Sobolev-type inequalities for a quadratic-plus-quartic potential in two dimensions

(a) A particle in two dimensions has H = −∇² + V with V = r⁴/2 + r²/2 (ħ²/2m = 1). E₀ is its lowest energy with angular momentum ℓ = 1. Bound E₀ from below by integrals over the classically allowed region.
(b) As in (a), with V = r⁴/2 + 2r².
(c) As in (a), with V = r⁴/2 + 4r².

Bounds are rounded outwards (lower ones down, upper ones up), and integrals are rounded up. Gaps and percentages come from the rounded numbers as printed.

(a) Writing ψ = re^(iθ)f(r) makes f a radial function in 4 dimensions, with ∇²f = f″ + 3f′/r and weight r³.

On the line, a well −v binds with energy at most κ², where κ^(2p − 1) = Cₚ∫vᵖ, C₁ = 1/2, C₂ = 3/16 and C₃ = 5/36 (Keller's sharp form of Sobolev's inequality). In the variable ln r, H ≥ μ says that the well r²(μ − V) binds with κ ≤ 1. V increases, so for μ = V(R) it is enough that Cₚ∫r^(2p − 1)(μ − V)ᵖ dr over (0, R) is at most 1.

With r = Rs, μ − V = a(1 − s⁴) + b(1 − s²), where a = R⁴/2 and b = R²/2. Let Iₚ = ∫r^(2p − 1)(μ − V)ᵖ over (0, R).

I₁ = R²(a/3 + b/4) = R⁶/6 + R⁴/8. At R = 1.43, with each term rounded up, that is at most 1.426 + 0.523 = 1.949, within the allowed 2, so E₀ ≥ (1/2)·1.43⁴ + (1/2)·1.43² > 3.11.

I₂ = R⁴(a²/12 + 7ab/60 + b²/24) = R¹²/48 + 7R¹⁰/240 + R⁸/96. At R = 1.5, with each term rounded up, that is at most 2.704 + 1.682 + 0.267 = 4.653, within the allowed 16/3, so E₀ ≥ (1/2)·1.5⁴ + (1/2)·1.5² = 117/32 > 3.65.

I₃ = R⁶(8a³/315 + 29a²b/560 + ab²/28 + b³/120) = R¹⁸/315 + 29R¹⁶/4480 + R¹⁴/224 + R¹²/960. At R = 1.45, with each term rounded up, that is at most 2.549 + 2.472 + 0.811 + 0.09 = 5.922, within the allowed 36/5, so E₀ ≥ (1/2)·1.45⁴ + (1/2)·1.45² > 3.26.

Upper bound. The mean energy of any trial state is at least E₀. The state f = e^(−ar²/2) has ⟨rⁿ⁺²⟩/⟨rⁿ⟩ = (n + 4)/(2a), and kinetic energy 2a. So ⟨H⟩ = 2a + 3/a² + 1/a, which has a minimum near a = 1.56, and a = 3/2 gives E₀ ≤ 3 + 4/3 + 2/3 = 5.

So 3.65 ≤ E₀ ≤ 5.00, a gap of 27% of the height above the bottom of the well. Numerically (uncertified) E₀ ≈ 4.962. On the same scale the lower bounds 3.11, 3.65 and 3.26 miss it by 37%, 26% and 34%, and the upper by 0.77%.

(b) With r = Rs, μ − V = a(1 − s⁴) + b(1 − s²), where a = R⁴/2 and b = 2R².

I₁ = R²(a/3 + b/4) = R⁶/6 + R⁴/2. At R = 1.25, with each term rounded up, that is at most 0.636 + 1.221 = 1.857, within the allowed 2, so E₀ ≥ (1/2)·1.25⁴ + 2·1.25² = 2225/512 > 4.34.

I₂ = R⁴(a²/12 + 7ab/60 + b²/24) = R¹²/48 + 7R¹⁰/60 + R⁸/6. At R = 1.35, with each term rounded up, that is at most 0.764 + 2.346 + 1.839 = 4.949, within the allowed 16/3, so E₀ ≥ (1/2)·1.35⁴ + 2·1.35² > 5.30.

I₃ = R⁶(8a³/315 + 29a²b/560 + ab²/28 + b³/120) = R¹⁸/315 + 29R¹⁶/1120 + R¹⁴/14 + R¹²/15. At R = 1.3, with each term rounded up, that is at most 0.358 + 1.723 + 2.813 + 1.554 = 6.448, within the allowed 36/5, so E₀ ≥ (1/2)·1.3⁴ + 2·1.3² = 96161/20000 > 4.80.

Upper bound. The state f = e^(−ar²/2) has ⟨rⁿ⁺²⟩/⟨rⁿ⟩ = (n + 4)/(2a), and kinetic energy 2a. So ⟨H⟩ = 2a + 3/a² + 4/a, which has a minimum near a = 1.89, and a = 2 gives E₀ ≤ 4 + 3/4 + 2 = 27/4 = 6.75.

So 5.30 ≤ E₀ ≤ 6.75, a gap of 22% of the height above the bottom of the well. Numerically (uncertified) E₀ ≈ 6.723. On the same scale the lower bounds 4.34, 5.30 and 4.80 miss it by 35%, 21% and 29%, and the upper by 0.40%.

(c) With r = Rs, μ − V = a(1 − s⁴) + b(1 − s²), where a = R⁴/2 and b = 4R².

I₁ = R²(a/3 + b/4) = R⁶/6 + R⁴. At R = 1.13, with each term rounded up, that is at most 0.347 + 1.631 = 1.978, within the allowed 2, so E₀ ≥ (1/2)·1.13⁴ + 4·1.13² > 5.9228.

I₂ = R⁴(a²/12 + 7ab/60 + b²/24) = R¹²/48 + 7R¹⁰/30 + 2R⁸/3. At R = 1.22, with each term rounded up, that is at most 0.227 + 1.705 + 3.272 = 5.204, within the allowed 16/3, so E₀ ≥ (1/2)·1.22⁴ + 4·1.22² > 7.0612.

I₃ = R⁶(8a³/315 + 29a²b/560 + ab²/28 + b³/120) = R¹⁸/315 + 29R¹⁶/560 + 2R¹⁴/7 + 8R¹²/15. At R = 1.17, with each term rounded up, that is at most 0.054 + 0.639 + 2.574 + 3.51 = 6.777, within the allowed 36/5, so E₀ ≥ (1/2)·1.17⁴ + 4·1.17² > 6.4125.

Upper bound. The state f = e^(−ar²/2) has ⟨rⁿ⁺²⟩/⟨rⁿ⟩ = (n + 4)/(2a), and kinetic energy 2a. So ⟨H⟩ = 2a + 3/a² + 8/a, which has a minimum near a = 2.30, and a = 7/3 gives E₀ ≤ 14/3 + 27/49 + 24/7 = 1271/147 < 8.6463.

So 7.0612 ≤ E₀ ≤ 8.6463, a gap of 18% of the height above the bottom of the well. Numerically (uncertified) E₀ ≈ 8.64013. On the same scale the lower bounds 5.9228, 7.0612 and 6.4125 miss it by 31%, 18% and 26%, and the upper by 0.071%.